Two bosons and an impurity in a one-dimensional trap

Two identical bosons A of mass 1 and an atom B of mass 6 move on a continuous line, each in a harmonic trap with ħ = ω = 1. Pairs repel by gδ(x − x′), with g(AA) = 2 and g(AB) = 0.5. E is the second level of even parity of the internal motion, without the centre of mass's ½.

Bounds are rounded outwards (lower ones down, upper ones up). Gaps come from the printed numbers.

In mass-scaled coordinates this is a plane oscillator, where a pair of reduced mass μ makes a δ line of strength γ = g√μ: 2√(1/2) = 1.4142 for AA and 0.5√(6/7) = 0.46291 for AB. Each ordering fills a wedge of angle φ, with cos²φ = (1/2) × (6/7)/1² = 3/7 (49.107°) for AAB and cos²φ = (6/7) × (6/7)/6² = 1/49 (81.787°) for ABA. Free levels are 1, 3, 3, 5, 5, 5, 7, 7, …, and hard cores on all three pairs give 1 + 180°/49.107° in AAB, so 3 ≤ E ≤ 4.666.

In the free states with (2, 0) and (0, 2) quanta along and across AA, √π V = 1.4142 × [[1, 0], [0, 1/2]] + 2 × 0.46291 × [[17/49, 18/49], [18/49, 41/98]] ≈ [[1.735, 0.340], [0.340, 1.094]], with eigenvalues 0.947 and 1.882, so first order estimates 3 + 0.947/√π = 3.534.

Weinstein weakens each line by letting it act on only n Hermite modes. With G their free resolvent, each negative eigenvalue of 1/γ + G(ε) is a level lifted above ε. Take ε = 3.06 and the mode exp(−x²/2), which leaves 2.56 for the motion across. On one line G = Γ(−1.03)/2Γ(−0.53) = −4.6342. Between lines √π G = Σⱼ C(2j, j) 4⁻ʲ cos²ʲφ/(2j + 1 − ε):
AA and AB: −1/2.06 − (3/14)/0.06 + (27/392)/1.94 + (135/5488)/3.94 + 0.00922/5.94 + …, so the whole series gives G = −2.2640
AB and the other AB: −1/2.06 − (1/98)/0.06 + (3/19208)/1.94 + 2.66×10⁻⁶/3.94 + 4.74×10⁻⁸/5.94 + …, so G = −0.3698.
On AA and the normalized sum of the AB modes (whose coupling to AA gains √2), 1/γ + G = [[0.7071 − 4.6342, −3.2018], [−3.2018, 2.1602 − 4.6342 − 0.3698]], with eigenvalues −6.63 and −0.138. Of three free levels under 3.06, one can stay, so E ≥ 3.06. At 3.11, [[−1.780, −1.897], [−1.897, −0.646]] lifts one of three, too few.

Rayleigh–Ritz with polynomials in each wedge's polar coordinates gives upper bounds. Gaps are relative to the shift from 3, about 0.418.
n | trial functions | lower | upper | gap | time
1 | 6 | 3.06 | 4.21 | 275% | 80 ms
2 | 15 | 3.416 | 3.429 | 3.1% | 70 ms
4 | 45 | 3.41746 | 3.41774 | 0.067% | 90 ms
8 | 91 | 3.417650 | 3.417725 | 0.018% | 0.12 s
16 | 191 | 3.417701 | 3.417725 | 0.0057% | 0.24 s
32 | 305 | 3.4177169 | 3.4177249 | 0.0019% | 0.40 s
So 3.4177169 ≤ E ≤ 3.4177249. Eight modes give 3.007 without AA (whose trial ⟨V⟩ is 0.290) and 3.338 without AB (whose trial ⟨V⟩ is 0.023).

The same methods enclose the other low levels of this symmetry.
level | free | bounds (lower at n = 8) | all cores hard
lowest | 1 | [1.85730, 1.85778] | 1 + 180°/81.787° ≈ 3.201 in ABA
third | 3 | [3.74599, 3.74689] | 3 + 180°/81.787° ≈ 5.201 in ABA
fourth | 5 | [5.35356, 5.35372] | 3 + 180°/49.107° ≈ 6.665 in AAB
fifth | 5 | [5.620630, 5.620712] | 5 + 180°/81.787° ≈ 7.201 in ABA
sixth | 5 | [5.6766, 5.6780] | 1 + 540°/81.787° ≈ 7.603 in ABA

Scaling all couplings:
g(AA), g(AB) | lower at n = 16 | upper
0.2, 0.05 | 3.0522857 | 3.0522859
1, 0.25 | 3.2371825 | 3.2371890
4, 1 | 3.663641 | 3.663691
20, 5 | 4.283223 | 4.283242